The arsenic atom with a weaker or stronger exclusion principle

The arsenic atom has 33 electrons and a fixed nucleus, with H = Σᵢ(−½∇ᵢ² − 33/rᵢ) + W (continuum, nonrelativistic, atomic units), where W sums 1/rᵢⱼ over 528 pairs. Suppose that the electrons were fermions with g spin states: g = 2 is the real case, and g = 33 has the same lowest energy as bosons. Bound the lowest energy E(g) for g = 1, 2, 5, 6, 8 and 33.

Bounds on energies and on their ratios are rounded outwards (lower ones down, upper ones up). Gaps and percentages come from the printed numbers.

Without W, shell n holds gn² particles at −544.5/n²:

g | shell populations | Σ 1/(2n²) | E(g) ≥
1 | 1, 4, 9, 16, 3 | 103/50 | −2243.4
2 | 2, 8, 18, 5 | 101/32 | −3437.2
5 | 5, 20, 8 | 49/9 | −5929.0
6 | 6, 24, 3 | 37/6 | −6715.5
8 | 8, 25 | 57/8 | −7759.2
33 | 33 | 33/2 | −17968.5

Smearing the 33 electrons to Gaussians of width s lowers their repulsion, and their difference from a screening charge (charges q shaped like exp(−r²/a²)) has a positive Coulomb energy. Dropping that square gives Onsager's inequality W ≥ Σᵢu(rᵢ) − D, with u(r) = maxₛ[Σq erf(r/√(a² + s²))/r − 1/(√(2π)s)] and D = ΣΣqq′/√(π(a² + a′²)). That leaves independent electrons, whose lowest levels we add up. This holds for every g, with g(2l + 1) places in each level of −½∇² − 33/r + u.

For g = 1, (q, a) = (2.5, 0.087), (7.9, 0.28), (14, 0.84), (8.4, 2.1) gives D ≤ 593.08 and, per electron, the lower bounds 1s −472.16, 2s −77.40, 2p³ −74.55, 3s −17.48, 3p³ −16.04, 3d⁵ −13.18, 4s −3.50, 4p³ −2.89, 4d⁵ −1.75, 5s −0.52, 5p³ −0.35, 4f⁶ −0.28, so E(1) ≥ −928.88 − 593.08 ≥ −1522.0. Hartree–Fock for 1s 2s 2p³ 3s 3p³ 3d⁵ 4s 4p³ 4d⁵ 4f⁶ 5s 5p³ gives E(1) ≤ −1486.6.

For g = 2, (q, a) = (1.9, 0.048), (6.8, 0.15), (16.8, 0.49), (7.2, 1.5) gives D ≤ 947.27 (the unrounded sum of self-energies near 30.0, 123, 230, 13.8 and cross terms near 92.6, 73.2, 10.3, 252, 36.6, 86.5) and, per electron, the lower bounds 1s² −433.87, 2s² −55.94, 2p⁶ −50.76, 3s² −7.76, 3p⁶ −5.89, 3d¹⁰ −2.45, 4s² −0.84, 4p³ −0.46, so E(2) ≥ −1362.60 − 947.27 ≥ −2309.9. Hartree–Fock for [Ar] 3d¹⁰ 4s² 4p³ gives E(2) ≤ −2234.2.

For g = 5, (q, a) = (3.3, 0.034), (5.7, 0.11), (15, 0.23), (8.7, 0.92) gives D ≤ 1722.56 and, per electron, the lower bounds 1s⁵ −359.26, 2s⁵ −26.23, 2p¹⁵ −17.49, 3s⁵ −1.88, 3p³ −0.65, so E(5) ≥ −2201.15 − 1722.56 ≥ −3923.8. Hartree–Fock for 1s⁵ 2s⁵ 2p¹⁵ 3s⁵ 3p³ gives E(5) ≤ −3750.0.

For g = 6, (q, a) = (3.6, 0.032), (4.6, 0.091), (19.1, 0.23), (5.4, 0.79) gives D ≤ 2034.92 and, per electron, the lower bounds 1s⁶ −338.16, 2s⁶ −17.71, 2p¹⁸ −8.77, 3s³ −0.74, so E(6) ≥ −2295.30 − 2034.92 ≥ −4330.3. Hartree–Fock for 1s⁶ 2s⁶ 2p¹⁸ 3s³ gives E(6) ≤ −4124.3.

For g = 8, (q, a) = (2.7, 0.026), (5.1, 0.056), (14.6, 0.2), (10.4, 0.4) gives D ≤ 2317.30 and, per electron, the lower bounds 1s⁸ −314.55, 2s⁸ −12.85, 2p¹⁷ −4.05, so E(8) ≥ −2688.05 − 2317.30 ≥ −5005.4. Hartree–Fock for 1s⁸ 2s⁸ 2p¹⁷ gives E(8) ≤ −4757.8.

For g = 33, (q, a) = (2.2, 0.018), (11.1, 0.037), (14.1, 0.069), (5.5, 0.13) gives D ≤ 7302.48 (the unrounded sum of self-energies near 107, 1328, 1149, 92.8 and cross terms near 670, 491, 104, 2256, 510, 595) and, per electron, the lower bounds 1s³³ −75.06, so E(33) ≥ −2476.98 − 7302.48 ≥ −9779.5. Hartree–Fock for 1s³³ gives E(33) ≤ −8984.7. By hand, 33 copies of exp(−ζr) with ζ = 33 − 5 × 32/16 = 23 give −33ζ²/2 ≤ −8728.5.

Each gap, split by evaluating the steps in the determinant, against its exchange and self-interaction energy X (uncertified):

g | gap | gap/upper bound's size | smearing loss | dropped square | the rest | X | gap/X
1 | 35.4 | 2.4% | 12.8 | 22.0 | 0.6 | 64.0 | 0.55
2 | 75.7 | 3.4% | 32.9 | 41.8 | 1.0 | 81.5 | 0.93
5 | 173.8 | 4.6% | 77.1 | 94.5 | 2.2 | 111 | 1.6
6 | 206.0 | 5.0% | 90.1 | 113.7 | 2.2 | 120 | 1.7
8 | 247.6 | 5.2% | 107.7 | 137.1 | 2.8 | 128 | 1.9
33 | 794.8 | 8.8% | 310.9 | 472.5 | 11.4 | 219 | 3.6

Thomas–Fermi theory would make E proportional to g^(2/3), which ratios of the bounds can test.

g | (g/2)^(2/3) | E(g)/E(2), certified | that scaling is
1 | 0.630 | 0.643 to 0.682 | too small
5 | 1.842 | 1.623 to 1.757 | too large
6 | 2.080 | 1.785 to 1.939 | too large
8 | 2.520 | 2.059 to 2.241 | too large
33 | 6.481 | 3.889 to 4.378 | too large

So the exclusion principle costs the arsenic atom between 6674.8 and 7545.3 hartree.